Cutting an acyclic C₁₄H₁₆ non-Kekulé diradical into fragments: lower bounds in the Hubbard model

The molecule is C₁₄H₁₆, with the SMILES [CH2]C=CC(=CC(C=C)=CC=C)C([CH2])=C. Its 14 carbons, numbered in that order, have one π orbital each, and the 13 bonds are 1–2–…–8, 9–10–11, 12–13, 4–12, 6–9 and 12–14. The Hamiltonian is H = −t Σ hᵢⱼ + U Σ nᵢ↑nᵢ↓, where hᵢⱼ = Σσ (c†ᵢσ cⱼσ + h.c.) hops along a bond. Here t = 1 and U = 6, so energies are in units of t.

We bound E₀, the lowest energy of this finite lattice model with 14 π electrons, using interacting pieces of at most six atoms.

Bounds are rounded outwards (lower ones down, upper ones up, after a tiny safety margin that can shift even round values). Gaps and percentages come from the printed numbers.

From above, the best determinant found, which breaks spin symmetry with |n↑ − n↓| up to 0.95, gives −4.195 and a matrix-product state of bond dimension 200 gives E₀ ≤ −5.450, with a hopping energy of −9.95. For a lower bound, put xᵢ = nᵢ − 1 and qᵢ = xᵢ²/2. Since Σxᵢ = 0, the on-site terms equal 6Σqᵢ. If H is cut into pieces, E₀ is at least the sum of their lowest eigenvalues, each taken over all electron numbers N and spins S (Anderson's bound).

Start with the stars (an atom and its neighbours). A piece that lies inside a larger one is dropped. Each term is shared equally among those of the nine pieces that contain it. Like pieces share a row.

piece | how many | N, S | energy ≥
−h₁₂ − (1/2)h₂₃ + 6q₁ + 3q₂ + 2q₃ | 2 | 3, 1/2 | −0.8765
−(1/2)(h₂₃ + h₃₄) + 3q₂ + 2q₃ + (3/2)q₄ | 2 | 3, 1/2 | −0.6047
−(1/2)(h₃₄ + h₄₅ + h₄,₁₂) + 2(q₃ + q₅) + (3/2)q₄ + 3q₁₂ | 2 | 4, 1 | −0.8322
−(1/2)(h₄₅ + h₅₆) + (3/2)(q₄ + q₆) + 2q₅ | 1 | 3, 1/2 | −0.6813
−(1/2)h₄,₁₂ − (h₁₂,₁₃ + h₁₂,₁₄) + (3/2)q₄ + 3q₁₂ + 6(q₁₃ + q₁₄) | 1 | 4, 1 | −1.2626
−(1/2)h₆₇ − h₇₈ + (3/2)q₆ + 3q₇ + 6q₈ | 1 | 3, 1/2 | −0.8901

So E₀ ≥ −2×0.8765 − 2×0.6047 − 2×0.8322 − 0.6813 − 1.2626 − 0.8901 = −7.4608. The pieces' ground states disagree: ⟨h₃₄⟩ is 0.99 in {3, 4, 5, 12} but 1.26 in {2, 3, 4} (the symmetry-averaged trial state has 0.77), and ⟨q₄⟩ is 0.028 in {4, 12, 13, 14} but 0.126 in {3, 4, 5, 12} (the trial state has 0.075). Moving a little of a term to the piece where it contributes the higher energy raises the sum.

The next table tunes the shares, then adds a free-electron piece that spans the whole graph (its minimum is −Σ|one-electron levels|), and then lets overlapping pieces trade terms Sᵢ·Sⱼ, xᵢxⱼ and longer hops that cancel in the sum.

pieces | how many | atoms in each | equal | tuned | free piece | trades | gap/hopping energy | seconds
bonds | 13 | 2 | −12.717 | −12.422 | −11.103 | −11.103 | 57% | 2.1
stars | 9 | 3–4 | −7.461 | −6.216 | −6.216 | −6.083 | 6.4% | 3.6
connected triples | 15 | 3 | −8.204 | −7.103 | −7.103 | −6.973 | 15% | 5.2
connected sets of four | 19 | 4 | −8.287 | −6.042 | −6.042 | −5.860 | 4.1% | 15
bonds with all their neighbours | 8 | 4–6 | −7.422 | −5.861 | −5.861 | −5.742 | 2.9% | 20

For the bonds with all their neighbours, the three steps remove 79%, 0% and 6% of the equal shares' gap.

Here is a whole certificate on the bonds with all their neighbours, with the shares from the column “tuned” rounded. A piece's slack is its mean in the trial state less its bound.

piece | copies | N, S | energy ≥ | slack
−(h₁₂ + h₂₃) − 0.38h₃₄ + 6(q₁ + q₂) + 5.14q₃ − 0.25q₄ | 1 | 4, 0 | −1.119 | 0.057
0.01q₃ + 0.02q₄ | 1 | 2, 0 or 2, 1 | −0.001 | 0.003
−0.38h₃₄ − 0.61h₄₅ − 0.22h₄,₁₂ − 0.24h₅₆ + 0.7q₃ + 3.58q₄ + 3.37q₅ + 0.11q₆ − 0.03q₁₂ | 1 | 4, 0 or 6, 0 | −0.642 | 0.112
−0.24h₃₄ − 0.22h₄₅ − 0.78h₄,₁₂ − (h₁₂,₁₃ + h₁₂,₁₄) + 0.15q₃ + 2.75q₄ − 0.06q₅ + 6.03q₁₂ + 6(q₁₃ + q₁₄) | 1 | 6, 0 | −1.354 | 0.044
−0.17h₄₅ − 0.49h₅₆ − 0.22h₆₇ − 0.32h₆₉ − 0.1q₄ + 2.67q₅ + 3.02q₆ + 0.2q₇ + 0.58q₉ | 1 | 5, 1/2 | −0.523 | 0.090
−0.27h₅₆ − 0.78h₆₇ − 0.3h₆₉ − h₇₈ + 0.02q₅ + 3.1q₆ + 5.8q₇ + 6q₈ + 0.53q₉ | 1 | 5, 1/2 | −1.096 | 0.056
0.02(q₆ + q₉) | 1 | 2, 0 or 2, 1 | −0.001 | 0.004
−0.38h₆₉ − (h₉,₁₀ + h₁₀,₁₁) − 0.25q₆ + 4.87q₉ + 6(q₁₀ + q₁₁) | 1 | 4, 0 | −1.137 | 0.058

So E₀ ≥ −1.119 − 0.001 − 0.642 − 1.354 − 0.523 − 1.096 − 0.001 − 1.137 = −5.873. The slacks add up to 0.424, which is this certificate's gap up to rounding, and 26% of that lies in the piece on {3, 4, 5, 6, 12}. The best entry in the table of all the cuts gives −5.742 ≤ E₀ ≤ −5.450.